Is MgOH linear or bent?

Let ρ be the departure of the Mg–O–H angle of MgOH from 180°, in radians, and model the bend as motion in a whole plane with radius ρ. In cm⁻¹,

H = −21.5∇² + V, V = 95ρ² + 206ρ⁴ + 57ρ⁶.

V was fitted to CCSD(T)/def2-TZVPP energies along a relaxed scan to ρ = 1.4 (rms error 1 cm⁻¹), and K = 21.5 comes from the mass-weighted length of that path's inner part; the rounded numbers define H. Its levels E(n, ℓ) have n radial nodes and angular momentum ℓ. Bound γ = 1 − 4[E(0,1) − E(0,0)]/[E(1,0) − E(0,0)], which is −1 for a harmonic linear molecule and +1 for a rigidly bent one. All claims are about this model, not about experiment.

Bounds, including derived ones, are rounded outwards (lower ones down, upper ones up). Slacks come from the printed numbers.

V is lowest at 180°, with harmonic quantum 2√(21.5·95) = 90.39. Put t = ρ². The uncertainty relation in sector ℓ is ⟨−∇²⟩⟨t⟩ ≥ (ℓ + 1)², so a line under V(t) gives a bound. V exceeds its tangent at t = b by (206 + 114b + 57t)(t − b)². For ℓ = 0, b = 0.3 gives −21.62 + 2√(21.5·233.99), so E(0,0) ≥ 120. For ℓ = 1, b = 0.5 gives −65.75 + 4√(21.5·343.75), so E(0,1) ≥ 278. For ℓ = 2, b = 0.7 gives −140.04 + 6√(21.5·467.19), so E(0,2) ≥ 461.

From above, the radial function ρ^p exp(−kt) has ⟨tʲ⟩ = (p + 1)…(p + j)/(2k)ʲ and kinetic energy 2Kk(1 + ℓ²/p), or 2Kk at ℓ = 0. For ℓ = 0, p = 0 and k = 2.04 give kinetic energy 87.72 and ⟨V⟩ = 23.28 + 24.75 + 5.04, so E(0,0) ≤ 140.8. For ℓ = 1, p = 1 and k = 2.31 give kinetic energy 198.66 and ⟨V⟩ = 41.13 + 57.91 + 13.87, so E(0,1) ≤ 311.6. For ℓ = 2, p = 2 and k = 2.54 give kinetic energy 327.66 and ⟨V⟩ = 56.10 + 95.79 + 26.09, so E(0,2) ≤ 505.7.

Barta's bound, the least local energy Hψ/ψ of a nodeless radial function, can follow the shape of V. The function exp(−8.14t)(1 + 0.121t)^54 has local energy

(138.116 + 42.5954t − 32.8327t² + 24.8137t³ + 16.81t⁴ + 0.834537t⁵)/(1 + 0.121t)²,

which dips to 138.12 at t = 0 and 138.14 at t = 0.47. The table gives its minimum, checked by Sturm's theorem, and each bound's slack, which is its distance to the opposite bound in the last row of the final table, relative to the zero-point energy 139.2.

ℓ | Barta's function | bound | slack | slack of the tangent | slack from above
0 | exp(−8.14t)(1 + 0.121t)^54 | 138.1 | 0.80% | 14% | 1.1%
1 | ρ exp(−8.56t)(1 + 0.113t)^60 | 306.0 | 1.9% | 22% | 2.2%
2 | ρ² exp(−8.59t)(1 + 0.111t)^60 | 497.1 | 3.1% | 29% | 3.1%

E(1,0) has a node, so Barta's bound does not reach it. Write V = −716.576 + 1006.96ρ² + (365.6 + 57ρ²)(ρ² − 1.4)², and replace the square of R = ρ² − 1.4 by RPR ≤ R², where P projects on N states of the oscillator in front (and likewise for ρR, with ρ times those states), as Bazley and Fox do. That lowers every level and leaves a finite matrix. With Ritz values from above, in N + 2 states:

N | E(0,0) | E(0,1) | E(0,2) | E(1,0) | γ | time
2 | [137.7, 139.3] | [304.8, 308.7] | [495.7, 501.5] | [520.7, 530.5] | [−0.80, −0.68] | 10 ms
4 | [139.2135, 139.2179] | [308.568, 308.594] | [501.358, 501.418] | [529.66, 529.81] | [−0.73527, −0.73427] | 10 ms
6 | [139.21760, 139.21768] | [308.59334, 308.59375] | [501.41646, 501.41739] | [529.7958, 529.7979] | [−0.734620, −0.734605] | 10 ms
8 | [139.21766, 139.21767] | [308.59373, 308.59375] | [501.41736, 501.41738] | [529.79758, 529.79766] | [−0.734612, −0.734610] | 20 ms

So in this model MgOH is quasi-linear, on the linear side. E(1,0) − E(0,2), which is zero for an oscillator, lies in [28.380, 28.381].

Gaps and ratios use the printed bounds unless stated. Intermediate decimals and uncertified values are each rounded from full precision. The verdict uses the row N = 8.